A strict-correlation bound on the ground state of four electrons hopping on 8 sites of a simple cubic lattice

A finite lattice model has four spin-polarized electrons, at most one per site. The sites are A (0,1,0), B (0,0,1), C (1,0,1), D (0,1,1), E (1,1,1), F (0,0,2), G (1,0,2), H (0,1,2). The Coulomb pair energy 36/r is rounded to w = 36, 25, 21, 18, 16, 15 at squared distances r² = 1, 2, 3, 4, 5, 6. An attraction −w to each of E and F (−50 on the site itself) gives the rounded site energies v = A −41, B −61, C −61, D −61, E −71, F −71, G −61, H −61. With n_i counting the particles on site i, the Hamiltonian is Ĥ = T + Σ v_i n_i + W, where W is the total repulsion and T hops with amplitude −t = −3 along the bonds AD, BC, BD, BF, CE, CG, DE, DH, FG, FH. E₀ is its lowest eigenvalue.

Bounds are rounded outwards (lower ones down, upper ones up). Gaps come from the printed numbers.

The pair energies are
   B  C  D  E  F  G  H
A 25 21 36 25 16 15 18
B    36 36 25 36 25 25
C       25 36 25 36 21
D          36 25 21 36
E             21 25 25
F                36 36
G                   25

Upper bounds. Without hopping, the best configuration (list of occupied sites) is AEFG, with repulsion 25 + 16 + 15 + 21 + 25 + 36 = 138 and site energy −244, so E₀ ≤ −106. A trial vector from diagonalizing 70 states gives E₀ ≤ −111.49, with ⟨n⟩ = A 0.84, B 0.04, C 0.15, D 0.16, E 0.96, F 0.81, G 0.81, H 0.23. Gaps are relative to the 5.49 that hopping gains.

Lower bounds. For any potential u, Ĥ = (T + Σ (v_i + u_i) n_i) + (W − Σ u_i n_i). The first part describes free fermions, and is at least the sum of its lowest filled levels, which are rounded down here. The second is classical, and is at least its minimum over the 70 configurations.
1. Take u = 0. The filled levels sum to −73.94 − 72.33 − 64.12 − 63.65 = −274.04. The classical minimum is 133, at ABGH (tied with AEGH). So E₀ ≥ −141.04 (gap 538%).
2. Take u = −v, which leaves bare hopping. The filled levels sum to −8.15 − 3.83 − 3.00 + 0.00 = −14.98. The classical minimum is 138 − 244 = −106, at AEFG. So E₀ ≥ −120.98 (gap 173%).
3. Take the mean field of the trial occupations, Σ_{j≠i} w_ij ⟨n_j⟩, rounded and shifted: u = (0, 48, 49, 53, 13, 17, 18, 35). The filled levels sum to −58.39 − 55.28 − 42.55 − 41.28 = −197.50. The classical minimum is 179 − 185 = −6, at BCDH. So E₀ ≥ −203.50 (gap 1676%).
4. Maximize over u, which is Kohn–Sham theory with the strictly correlated functional, and round: u = (0, 20.5, 21, 25.5, 24, 27, 16.5, 18.5). The filled levels sum to −50.46 − 47.94 − 45.02 − 42.13 = −185.55. The classical minimum is 137 − 66.5 = 70.5, at ACFH (tied with AEFG, BEGH and CDEF). So E₀ ≥ −115.05 (gap 65%).

Before u is rounded, mixtures of the free ground states and of the classical minima share one density, A 0.33, B 0.47, C 0.29, D 0.20, E 0.90, F 0.53, G 0.71, H 0.57 (uncertified). The determinant of the filled levels is itself a trial state, with energy at most −107.0. The gap of 3.56 has two sources: the trial vector lies 1.70 above step 4's sum of levels and 1.86 above its classical minimum. Eight of the vector's likeliest configurations are
configuration | repulsion W | Σu | W − Σu above its minimum | probability
AEFG | 25 + 16 + 15 + 21 + 25 + 36 = 138 | 67.5 | 0 | 0.505
AEGH | 25 + 15 + 18 + 25 + 25 + 25 = 133 | 59 | 3.5 | 0.133
DEFG | 36 + 25 + 21 + 21 + 25 + 36 = 164 | 93 | 0.5 | 0.098
ACEF | 21 + 25 + 16 + 36 + 25 + 21 = 144 | 72 | 1.5 | 0.083
AEFH | 25 + 16 + 18 + 21 + 25 + 36 = 141 | 69.5 | 1 | 0.044
CDEF | 25 + 36 + 25 + 36 + 25 + 21 = 168 | 97.5 | 0 | 0.022
ABEG | 25 + 25 + 15 + 25 + 25 + 25 = 140 | 61 | 8.5 | 0.019
ACFG | 21 + 16 + 15 + 25 + 36 + 36 = 149 | 64.5 | 14 | 0.0099

Changing the hopping, with u optimized anew and each gap relative to that hopping's gain:
t | E₀ ≥, with u = 0 | E₀ ≥, best u | E₀ ≤ | gap
1 | −134.0 | −107.52 | −106.69 | 120%
2 | −137.4 | −110.92 | −108.64 | 86%
3 | −141.1 | −115.05 | −111.49 | 65%
8 | −162.1 | −137.70 | −131.41 | 25%
20 | −219.5 | −196.09 | −188.12 | 9.7%
80 | −517.2 | −494.60 | −485.53 | 2.4%